Is there a complete gap above band 1 of a hexagonal lattice with space group P6/mmm?

An atom in the infinite continuum has H = −∇² + V with

V = −0.5 cos z − 0.2 [cos x + cos y + cos(x − y)] cos z.

The coordinates are the phases bᵢ·r of the cell's reciprocal basis, so ∇² = ∂x² + ∂x∂y + ∂y² + 0.25∂z², with energies in units of ħ²b₁²/2m. Reciprocal vectors G = (h, j, l) have integer entries, and |G|² = h² + hj + j² + 0.25l². Bound Δ = min E₂(k) − max E₁(k), over the whole Brillouin zone of the primitive cell.

Bounds are rounded outwards (lower ones down, upper ones up), and squared distances are rounded up. Percentages and bounds on Δ come from the printed numbers, unless marked “before rounding” or “by slope”.

Term by term, V ≥ v = −(0.5×1 + 0.2×3) = −1.1. Treated as separate oscillators (uncertified), the wells give Δ ≈ 0.74.

well at (in units of π) | per primitive cell | V | curvatures κ | quanta √(2κ) | lowest level
(0, 0, 0) | 1 | −1.10 | 0.275, 0.300, 0.300 | 0.742, 0.775, 0.775 | 0.05

Symmetry and time reversal leave 1/24 of the zone, a polyhedron with corners Γ = (0, 0, 0), A = (0, 0, 1/2), M = (1/2, 0, 0), L = (1/2, 0, 1/2), K = (1/3, 1/3, 0) and H = (1/3, 1/3, 1/2), where |k|² ≤ 19/48. Plane waves up to a cutoff give upper bounds. On the rest H(k) ≥ d(G) = (|G| − |k|max)² − 1.1. If every d exceeds 0.3, subtracting Σ V|G⟩⟨G|V/(d − 0.3) over them (Schur) gives a lower matrix, whose levels below 0.3 are lower bounds at every k. Where a coarse search puts the edges, the two matrices give:

G² up to | waves | least d | E₁ at H | E₂ at M
2 | 35 | (√2.25 − 0.629)² − 1.1 ≈ −0.3 | ≤ −0.100, no lower bound | ≤ 0.050, no lower bound
3.25 | 67 | (√4 − 0.629)² − 1.1 ≈ 0.8 | [−0.136, −0.112] | [0.0359, 0.0456]
5.25 | 135 | (√6.25 − 0.629)² − 1.1 ≈ 2.4 | [−0.11797, −0.11773] | [0.042881, 0.042944]

With 135 waves, the symmetry points and corners show that Δ ≤ 0.043 + 0.118 = 0.161:

k | levels for V = 0 | E₁ | E₂
Γ | 0, 1/4 (×2) | [−0.311, −0.310] | [0.158, 0.159]
A | 1/16 (×2) | [−0.310, −0.309] | [0.131, 0.132]
M | 1/4 (×2) | [−0.151, −0.149] | [0.042, 0.043]
L | 5/16 (×4) | [−0.150, −0.149] | [0.045, 0.046]
K | 1/3 (×3) | [−0.119, −0.118] | [0.125, 0.126]
H | 19/48 (×6) | [−0.118, −0.117] | [0.127, 0.128]

In between, use that H(k) − |k|² is affine in k. Cut the domain into eight cells and freeze the lowest state of each centre. Its energy is at least E₁ and convex in k, so the corners prove E₁ ≤ −0.048:

corners (worst 6 cells) | top Ritz value there
(1/6, 1/6, 0), M, K, (1/6, 1/6, 1/4) | −0.223, −0.108, −0.048, −0.215
(1/6, 1/6, 1/4), (1/6, 1/6, 1/2), L, H | −0.215, −0.222, −0.107, −0.048
(1/6, 1/6, 1/4), M, K, H | −0.177, −0.112, −0.075, −0.059
(1/6, 1/6, 1/4), M, L, H | −0.184, −0.107, −0.122, −0.060
Γ, A, L, (1/6, 1/6, 1/4) | −0.281, −0.295, −0.068, −0.233
Γ, M, L, (1/6, 1/6, 1/4) | −0.276, −0.088, −0.071, −0.232

For E₂, cut the domain afresh, and in each cell add to the lower matrix a large multiple of the projector on the centre's lowest state. That has rank one, so the least eigenvalue μ is still at most E₂. For any point c, μ − |k − c|² is concave in k, so its least value at the corners bounds the whole cell. With rounded entries this gives E₂ ≥ −0.029:

corners (worst 6 cells) | μ there | c | squared distance to c | least difference
(1/6, 1/6, 1/4), A, L, H | 0.215, 0.130, −0.007, 0.034 | (0.34, 0.08, 0.5) | 0.039, 0.150, 0.020, 0.063 | −0.029
Γ, M, (1/4, 0, 1/4), (1/6, 1/6, 1/4) | 0.154, −0.019, 0.201, 0.220 | (0.42, 0, 0) | 0.177, 0.007, 0.045, 0.066 | −0.026
Γ, M, K, H | 0.154, 0.007, 0.057, 0.057 | (0.34, 0.11, 0.16) | 0.172, 0.027, 0.055, 0.078 | −0.021
(1/4, 0, 1/4), M, L, (1/6, 1/6, 1/4) | 0.204, 0.006, 0.008, 0.223 | (0.5, 0, 0.24) | 0.063, 0.015, 0.017, 0.084 | −0.009
(1/4, 0, 1/4), (1/4, 0, 1/2), L, (1/6, 1/6, 1/4) | 0.200, 0.189, −0.007, 0.220 | L | 0.079, 0.063, 0, 0.099 | −0.007
(1/6, 1/6, 1/4), M, L, H | 0.198, 0.028, 0.030, 0.080 | (0.47, 0.07, 0.24) | 0.073, 0.019, 0.021, 0.069 | 0.009

Conversely, E₁ ≥ −0.11797 at H and E₂ ≤ 0.042944 at M, so Δ ≤ 0.160914. The slack is the distance to that, as a share of its size. Now bisect the worst cell repeatedly, each half keeping its parent's bound if that is better. Here the corner values and distances aren't rounded. For comparison, the last column uses only that √(E + 1.1) has slope at most 1 in k, with at least as many cells.

cells | max E₁ ≤ | min E₂ ≥ | Δ ≥ | slack | time | Δ ≥, by slope
3 + 3 | −0.003 | −0.047 | −0.044 | 127% | 58 ms | −1.377
8 + 8 | −0.048 | −0.025 | 0.023 | 86% | 0.2 s | −0.938
40 + 40 | −0.081 | 0.016 | 0.097 | 40% | 1.1 s | −0.431
200 + 200 | −0.1148 | 0.0414 | 0.1562 | 2.9% | 5.6 s | −0.125
800 + 800 | −0.11770 | 0.04288 | 0.16058 | 0.21% | 24 s | 0.017

So 0.16058 ≤ Δ ≤ 0.160914, and the gap is complete. Before rounding, the cutoff's uncertainty in the two levels behind the upper bound makes up 93% of this interval. Discarding the cells whose bounds rule them out puts the minimum within 0.18 of M, up to symmetry. The oscillator estimate is about 4.6 times the gap.

The same proof at other depths gives:

V scaled by | max E₁ | min E₂ | Δ
0.25 | [0.293, 0.297] | [0.114, 0.115] | [−0.183, −0.178]
0.5 | [0.168, 0.174] | [0.144, 0.145] | [−0.030, −0.023]
0.75 | [0.031, 0.035] | [0.115, 0.118] | [0.080, 0.087]
1 | [−0.11797, −0.11770] | [0.04288, 0.042944] | [0.16058, 0.160914]

The gap opens between 0.5 and 0.75 times this depth.